A donor in a parabolic wire

The confinement has ω_x = 0.25 and ω_y = 0.5. In effective atomic units and without spin, H = ½p² + 0.03125x² + 0.125y² − 1/r. Enclose E, the lowest level with even parity under x → −x, odd parity under y → −y and odd parity under z → −z, in the 3D continuum.

Bounds, including intermediate ones, are rounded outwards (lower ones down, upper ones up). Gaps and percentages come from the printed numbers.

Expanded, H = H₀ − 1/r with H₀ = ½p² + 0.03125x² + 0.125y². Its normal modes have Ω = 0.25 along x; Ω = 0.5 along y, with one quantum of 0.5 for the odd parity, and motion along z is free. So its spectrum in the sector starts at E₀ = 0.875.

Dropping the harmonic terms leaves the Coulomb level n = 3, so E ≥ −1/18. Giving 0.16p² to the attraction puts its level n = 3 at −(1/18)/0.32. Then H₀ − 0.16p² starts at 0.875·√0.68 ≥ 0.7215. Together, E ≥ 0.5478. From above, the trial function r² e^(−λr) with nℓ, abs(m) = 3d, 1 has ⟨H⟩ = 0.5λ² − (1/3)λ + 0.8125/λ², and λ = 1.2 gives E ≤ 0.8843.

To prove E ≥ ε, show that H − ε has no negative eigenvalue. For a share t of the kinetic energy, write H − ε = [t(p² + λ²)/2 − 1/r] + W. The bracket is diagonal in the Sturmians, which are Coulomb functions with the common exponent λ and ⟨1/r⟩ = 1. Its entries are tλn − 1, with n = radial nodes + ℓ + 1, so only the first few are negative. If W ≥ 0, then W ≥ WP(PWP)⁻¹PW for any projector P (Aronszajn), and with P on a few Sturmians that leaves a finite matrix. For one function φ, with w = ⟨s, Wφ⟩ on each Sturmian s, the determinant changes sign, so that one negative eigenvalue is lifted, if ⟨φ, Wφ⟩ + Σw²/(tλn − 1) < 0. Sturmians left out of a table have w = 0.

Take t = 0.22, λ = 1.3 and ε = 0.586. Then H₀ − 0.11p² starts at 0.875·√0.78 ≥ 0.77277. That is at least ε + tλ²/2 = 0.7719, so W ≥ 0. For the single Sturmian φ with nℓ, abs(m) = 3d, 1,
  Wφ = [3.042/r − 1.431 + 0.03125x² + 0.125y²]φ.
The table has each operator's element between s and φ at λ = 1. By scaling, w is their sum with the weights −1.431/1.3 ≈ −1.10077, 0.03125/1.3³ ≈ 0.0142239 and 0.125/1.3³ ≈ 0.0568958, plus 3.042 for s = φ.
s (nℓ, abs(m)) | overlap | x² | y² | w | tλn − 1 | w²/(tλn − 1)
3d, 1 | 3 | 6 | 18 | 0.8492 | −0.142 | −5.078
4d, 1 | −√6/2 | −3√6 | −9√6 | −0.01065 | 0.144 | 7.9e-4
5d, 1 | 0 | 6√21/7 | 18√21/7 | 0.7263 | 0.43 | 1.227
5g, 3 | 0 | 15√2/2 | −15√2/2 | −0.4526 | 0.43 | 0.4764
5g, 1 | 0 | −15√14/14 | −45√14/14 | −0.7413 | 0.43 | 1.278
6d, 1 | 0 | −3√14/14 | −9√14/14 | −0.1483 | 0.716 | 0.03072
6g, 3 | 0 | −3√5/2 | 3√5/2 | 0.1431 | 0.716 | 0.02860
6g, 1 | 0 | 3√35/14 | 9√35/14 | 0.2344 | 0.716 | 0.07674
The last column and ⟨φ, Wφ⟩ = 0.8492 add up to −1.1 < 0. That lifts the bracket's only negative entry, so E ≥ 0.586.

Now P takes all Sturmians with n ≤ N. The upper bound is Rayleigh–Ritz's in the same shells, with its own λ, and both are checked in interval arithmetic.
N | functions | λ | t | lower | upper | gap/binding | seconds, given λ
3 | 1 | 1.4 | 0.2 | 0.586 | 0.89 | 1.6 | 0.01
4 | 2 | 1.8 | 0.133 | 0.595 | 0.84 | 1.2 | 0.01
5 | 5 | 1.5 | 0.153 | 0.631 | 0.736 | 0.54 | 0.01
7 | 14 | 1.5 | 0.14 | 0.653 | 0.698 | 0.23 | 0.01
9 | 30 | 1.5 | 0.133 | 0.663 | 0.6858 | 0.12 | 0.02
12 | 70 | 1.5 | 0.126 | 0.6744 | 0.6812 | 0.035 | 0.04
16 | 168 | 2 | 0.08 | 0.67799 | 0.67920 | 0.0062 | 0.07
22 | 440 | 2 | 0.08 | 0.678809 | 0.678885 | 3.9e-4 | 0.5
The binding energy obeys 0.196115 ≤ E₀ − E ≤ 0.196191, and relative gaps use its lower end. The earlier lower bounds fall short of the best upper one by 374% (free atom), 67% (shared kinetic energy) and 47% (one-function projection).

Keeping only the lowest angular momenta, at N = 16 and the same λ, with t searched afresh:
max ℓ | its weight in ψ at N = 22 (uncertified) | lower | upper
2 | 0.6806 | 0.588 | 0.83
4 | 0.2293 | 0.638 | 0.723
6 | 0.0649 | 0.658 | 0.695
8 | 0.0181 | 0.6694 | 0.6847
10 | 0.0051 | 0.6747 | 0.6811

The best Ritz function's moments (uncertified), with the first trial's in brackets, are ⟨1/r⟩ ≈ 0.289 (0.400), ⟨x²⟩ ≈ 1.74 (1.39), ⟨y²⟩ ≈ 2.86 (4.17) and ⟨z²⟩ ≈ 13.7 (4.17).

Other levels, bounded the same way:
sector | level | lower | upper | level − E ≥ | ≤
even in x, even in y, even in z | 1 | −0.38776 | −0.38775 | −1.06665 | −1.06655
even in x, even in y, odd in z | 1 | 0.13385 | 0.13387 | −0.54504 | −0.54493
odd in x, even in y, even in z | 1 | 0.25259 | 0.25260 | −0.42630 | −0.42620

Varying a factor on the confining frequencies:
factor | E₀ | binding at least | at most
0.3 | 0.2625 | 0.14052 | 0.14053
0.7 | 0.6125 | 0.17822 | 0.17827
1 | 0.875 | 0.19611 | 0.19620
1.4 | 1.225 | 0.21378 | 0.21454